A two-electron GaSb quantum dot in a magnetic field

Two electrons move in a continuous plane with ħω₀ = 3 meV of parabolic confinement and a perpendicular field of 2 T. GaSb is modelled by one band with m* = 0.041, dielectric constant 15.7 and |g*| = 9, taking 1 hartree = 27211.4 meV and μ_B = 0.057884 meV/T as exact. Is the ground state a singlet or a triplet?

Bounds on ε, on energies and on the fields at which levels change order are rounded outwards (lower ones down, upper ones up). Percentages come from the printed bounds.

In meV, ½ħω_c = 0.057884 × 2/0.041 = 2.8236, ħω = √(3² + 2.8236²) = 4.1198, and the effective hartree is 27211.4 × 0.041/15.7² = 4.5262. So the relative motion is p² + r²/4 + λ/r with λ = √(4.5262/4.1198) = 1.0482. If λ/r raises its lowest level of angular momentum m by ε, the energy is 4.1198(2 + m + ε) − 2.8236m, less 9 × 0.057884 × 2 = 1.042 for the triplets of odd m. Only m ≥ 0 can win.

In the free state, Bazley gives ε ≥ min(λ/⟨r⟩, 2), and first order ε ≤ λ⟨r⟩/(2m + 1). The tangent 1/r ≥ 3/2a − r²/2a³ leaves an oscillator.
m | ⟨r⟩ | Bazley | a | tangent | first order
0 | √(π/2) | 0.836 | 1.7 | 0.9249 + 1(√0.5733 − 1), so 0.682 | 1.314
1 | (3/2)√(π/2) | 0.557 | 2.1 | 0.7487 + 2(√0.7736 − 1), so 0.507 | 0.657
2 | (15/8)√(π/2) | 0.446 | 2.5 | 0.6289 + 3(√0.8658 − 1), so 0.420 | 0.493

Now let f be that state times n powers of r. Rayleigh–Ritz gives upper bounds, and the inner projection λ/r ≥ λ|g⟩⟨g|r|g⟩⁻¹⟨g|, on the functions g = (free Hamiltonian − energy)f, gives lower ones.
m | at λ = 0 | simple bounds | n = 8
0 | 8.240 | [11.683, 13.654] | [12.52059, 12.52060]
1 | 8.494 | [10.788, 11.201] | [11.06396, 11.06397]
2 | 10.832 | [12.669, 12.864] | [12.81318, 12.81319]
The tangent at a = 2.9 puts m = 3 above 12.595 even with the Zeeman term, and rises by about 1.1 for each further m. So the ground state is the m = 1 triplet, with the m = 0 singlet 1.45662 to 1.45664 meV higher. The simple bounds already decide among the listed m.

The first five m have these energies at other fields, where a higher m may lie lower.
B (T) | ħω | λ | m = 0 | m = 1 | m = 2 | m = 3 | m = 4
0 | √(9 + 0²) = 3.000 | 1.228 | [9.541, 9.542] | [11.175, 11.176] | [13.683, 13.684] | [16.418, 16.419] | [19.248, 19.249]
0.5 | √(9 + 0.7059²) = 3.082 | 1.212 | [9.763, 9.764] | [10.485, 10.486] | [12.623, 12.624] | [14.470, 14.471] | [16.933, 16.934]
1 | √(9 + 1.412²) = 3.316 | 1.168 | [10.392, 10.393] | [10.306, 10.307] | [12.211, 12.212] | [13.314, 13.315] | [15.559, 15.560]
3 | √(9 + 4.23541²) = 5.19025 | 0.9338 | [15.286, 15.287] | [12.672, 12.673] | [14.519, 14.520] | [13.556, 13.557] | [15.846, 15.847]
4 | √(9 + 5.6472²) = 6.3946 | 0.8413 | [18.331, 18.332] | [14.685, 14.686] | [16.763, 16.764] | [15.030, 15.031] | [17.607, 17.608]
6 | √(9 + 8.47083²) = 8.98638 | 0.7097 | [24.717, 24.718] | [19.219, 19.220] | [21.952, 21.953] | [18.866, 18.867] | [22.205, 22.206]

These selected pairs of levels provably change order:
m | n | between (T) | width/upper end | time
0 and 1 | 2 | 0.9424 and 0.9464 | 0.42% | 0.26 s
0 and 1 | 3 | 0.94421 and 0.94434 | 0.014% | 0.26 s
0 and 1 | 4 | 0.94426 and 0.94428 | 0.0021% | 0.25 s
1 and 3 | 8 | 4.86189 and 4.86190 | 0.00021% | 0.34 s